Boundary terms in a cluster bound for the t–J model on the distorted diamond chain at n = 2/3

Spin-½ electrons move on an infinite one-dimensional lattice with sites A, B and C in each cell, and the operators c are projected so that no site is doubly occupied. Each cell's bonds, with the far end's cell offset in brackets, are of two types:
  α (strong sides): A–B, C–A(1), with t = 1, J = 0.2
  β (weak sides): A–C, B–A(1), with t = 0.8, J = 0.13
Coordination numbers are 4 for A, and 2 for B and C.

  H = Σ_bonds [−t T_ij + J(S_i·S_j − (1/4) n_i n_j)],

with T_ij = Σ_σ (c†_iσ c_jσ + h.c.), n_i = n_i↑ + n_i↓ and S_i the spin at i. There are n = 2/3 electrons per site, or 2 per cell, and e is the ground-state energy per site.

Take the cluster A0 B0 C0 A1 B1 C1, with sites numbered 1 to 6 in that order. Sites are named by position, so B1 is site B of cell 1. Which equalities between the means of equivalent operators raise its lower bound on e most, starting from equal weights?

Bounds are rounded outwards (lower ones down, upper ones up). Gaps and percentages come from the printed numbers.

Averaging a ground state over the lattice's symmetries keeps its energy and gives equivalent terms equal means. The equivalent sites are B ~ C. So if a cluster operator h has the same total coefficient, for each type of term, as one cell of H − μ Σ n_i, then 3e − 2μ = ⟨h⟩, which is at least the lowest level λ of h over all sectors of particle number and Sᶻ. Each bound has its own best μ, and a cluster's means refer to a mixture of the lowest states of h with the right density. The cluster has the bonds α 12 34 45, β 13 24 46. Equal weights give
  h = −(2/3)(T_12 + T_34 + T_45) − (8/15)(T_13 + T_24 + T_46) + (2/15)(S_1·S_2 + S_3·S_4 + S_4·S_5) − (1/30)(n_1 n_2 + n_3 n_4 + n_4 n_5) + (13/150)(S_1·S_3 + S_2·S_4 + S_4·S_6) − (13/600)(n_1 n_3 + n_2 n_4 + n_4 n_6) − μ[0.5(n_1 + n_2 + n_3 + n_4 + n_5 + n_6)],
and e ≥ −0.7291 at μ ≈ 0.10. The largest sector has 90 states. Some of the means that should agree are (uncertified)
  T_12 0.748, T_34 0.535, T_45 0.575;
  S_1·S_2 −0.130, S_3·S_4 −0.048, S_4·S_5 −0.097;
  n_1 n_2 0.188, n_3 n_4 0.275, n_4 n_5 0.347;
  T_13 0.633, T_24 0.448, T_46 0.482;
  S_1·S_3 −0.174, S_2·S_4 −0.056, S_4·S_6 −0.125;
  n_1 n_3 0.251, n_2 n_4 0.276, n_4 n_6 0.400;
  n_2 0.609, n_3 0.649, n_5 0.814, n_6 0.869.

Upper bounds come from trial states. Uncorrelated sites, filled at random, have energy −11/450. A Fermi sea with one fixed spin direction on each site (a net spin of 0.33 per site) gives e ≤ −0.5505. Matrix-product states of bond dimension 16 and 40 give e ≤ −0.6432 and −0.6433. A gap is the distance from a lower bound to −0.6433, relative to the energy −11/450 + 0.6433 ≈ 0.6189 gained over the uncorrelated sites.

If operators F and G are equivalent in the lattice, a multiple of F − G may be added to h, and the best one forces ⟨F⟩ = ⟨G⟩. We write S_ij = ½ c†_i σ c_j + h.c. (σ being the Pauli matrices). For the five types of operator whose means disagree most, among simple ones on up to three orbitals, imposing just the most violated relation gives
  n_5 n_6 − n_2 n_3, with mean 0.317: e ≥ −0.7092;
  n_3 T_12 − n_2 T_34, with mean 0.290: e ≥ −0.7178;
  n_6 − n_2, with mean 0.260: e ≥ −0.7146;
  n_2 T_13 − n_3 T_24, with mean 0.254: e ≥ −0.7207;
  S_2·S_3 − S_5·S_6, with mean 0.237: e ≥ −0.7257.
Each step below makes such trials and keeps the best, reoptimizing all coefficients. An arrow is a translation, and ~ another symmetry.
step | F | G | their sites | ⟨F⟩, ⟨G⟩ before | both after | lower bound | its rise as a share of the starting gap
1 | n_5 n_6 | n_2 n_3 | B1 C1 → B0 C0 | 0.685, 0.368 | 0.501 | −0.7092 | 23%
2 | n_6 T_45 | n_2 T_34 | C1 A1 B1 ~ B0 C0 A1 | 0.625, 0.273 | 0.428 | −0.6952 | 16%
3 | n_5 T_46 | n_3 T_24 | B1 A1 C1 ~ C0 B0 A1 | 0.565, 0.207 | 0.362 | −0.6799 | 18%
4 | S_4·S_5 | S_1·S_2 | A1 B1 → A0 B0 | −0.086, −0.157 | −0.098 | −0.6793 | 0.7%
5 | n_4 n_6 | n_2 n_4 | A1 C1 ~ B0 A1 | 0.361, 0.332 | 0.339 | −0.6779 | 1.6%
6 | n_5 T_34 | n_3 T_45 | B1 C0 A1 ~ C0 A1 B1 | 0.475, 0.458 | 0.466 | −0.6774 | 0.6%
7 | S_4·S_23 | S_1·S_23 | A1 B0 C0 ~ A0 B0 C0 | −0.182, −0.198 | −0.189 | −0.6770 | 0.5%
8 | n_6 T_34 | n_2 T_45 | C1 C0 A1 ~ B0 A1 B1 | 0.456, 0.444 | 0.449 | −0.6770 | 0%
9 | n_5 T_24 | n_3 T_46 | B1 B0 A1 ~ C0 A1 C1 | 0.419, 0.408 | 0.413 | −0.6768 | 0.2%
10 | n_4 T_13 | n_1 T_24 | A1 A0 C0 ~ A0 B0 A1 | 0.294, 0.288 | 0.291 | −0.6768 | 0%

Steps 1, 2, 3, 6, 7, 8, 9 and 10 bring in operators that h did not contain. Rounded to three decimals, the final certificate, at μ = 0.898, adds to h
  −0.007(n_5 n_6 − n_2 n_3) + 0.363(n_6 T_45 − n_2 T_34) + 0.257(n_5 T_46 − n_3 T_24) + 0.03(S_4·S_5 − S_1·S_2) + 0.179(n_4 n_6 − n_2 n_4) + 0.203(n_5 T_34 − n_3 T_45) + 0.16(S_4·S_23 − S_1·S_23) + 0.117(n_6 T_34 − n_2 T_45) + 0.08(n_5 T_24 − n_3 T_46) + 0.011(n_4 T_13 − n_1 T_24).
With 0, 1, 2, … electrons the lowest levels are about 0.00, −1.82, −3.33, −3.784, −3.826, −3.780, −3.13. The proved minimum gives e ≥ [−3.8263 + 0.898 × 2]/3 ≥ −0.6768.

Optimizing the weights of H's terms imposes 16 relations and gives −0.6768. Whole families add next to nothing to that. The trials were of n_k T_ij, S_k·S_ij, n_k n_i n_j, n_k S_i·S_j, T_ij, n_i n_j and S_i·S_j, alone and in combination.

The gap 0.0335 of the best bound splits among the terms of H by the difference of their uncertified means:
term | coefficient per site | mean in the bound | in the best trial state | part of the gap
T_ij on α bonds | −2/3 | 0.5574 | 0.5464 | 0.0073
S_i·S_j on α bonds | 2/15 | −0.0934 | −0.0697 | 0.0032
n_i n_j on α bonds | −1/30 | 0.3295 | 0.3199 | 0.0003
T_ij on β bonds | −8/15 | 0.4985 | 0.4581 | 0.0215
S_i·S_j on β bonds | 13/150 | −0.0964 | −0.0855 | 0.0009
n_i n_j on β bonds | −13/600 | 0.3464 | 0.3426 | 0.0001
These approximate parts add up to 0.0333.

Result: −0.6768 ≤ e ≤ −0.6433, a gap of 5.4%. The lower bound comes from step 10, as worked above. The best mean-field energy found, −0.5505, is too high by 0.0928 to 0.1263.